A sum of squares for two coupled anharmonic coordinates

(a) A particle in two dimensions has H = −∇² + V with V = 4x⁴ + 2x²y² + 4y⁴ (ħ²/2m = 1). E₀ is its lowest energy. Enclose E₀ between a sum of squares and a Gaussian.
(b) As in (a), with V = 9x⁴ + 2x²y² + 4y⁴.

Bounds are rounded outwards (lower ones down, upper ones up). Gaps and percentages come from the rounded numbers as printed.

(a) For any real vector field W, H = ΣAᵢ†Aᵢ + U with Aᵢ = ∂ᵢ + Wᵢ and U = V + div W − |W|². So E₀ ≥ min U.

W = (3x/2, 3y/2) has div W = 3 and |W|² = 9x²/4 + 9y²/4, so
  U = 4x⁴ + 2x²y² + 4y⁴ − 9x²/4 − 9y²/4 + 3
    = 4(x² + y²/4 − 9/32)² + (15/4)(y² − 9/40)² + 399/160
and E₀ ≥ 399/160 > 2.49.

Upper bound. Let ψ² be Gaussian with variances (α, β) and mean 0, so that its kinetic energy is 1/(4α) + 1/(4β). Here ⟨V⟩ = 12α² + 2αβ + 12β². With α = 1/5 and β = 1/5, E₀ ≤ (5/4 + 5/4) + (12/25 + 2/25 + 12/25) = 177/50 = 3.54.

So 2.49 ≤ E₀ ≤ 3.54, a gap of 30% of the zero-point energy. Numerically (uncertified) E₀ ≈ 3.466. On the same scale the lower bound misses it by 28%, and the upper by 2.1%.

(b) W = (2x, 2y) has div W = 4 and |W|² = 4x² + 4y², so
  U = 9x⁴ + 2x²y² + 4y⁴ − 4x² − 4y² + 4
    = 9(x² + y²/9 − 2/9)² + (35/9)(y² − 16/35)² + 96/35
and E₀ ≥ 96/35 > 2.74.

Upper bound. Here ⟨V⟩ = 27α² + 2αβ + 12β². With α = 1/6 and β = 1/4, E₀ ≤ (3/2 + 1) + (3/4 + 1/12 + 3/4) = 49/12 < 4.09.

So 2.74 ≤ E₀ ≤ 4.09, a gap of 34% of the zero-point energy. Numerically (uncertified) E₀ ≈ 3.966. On the same scale the lower bound misses it by 31%, and the upper by 3.1%.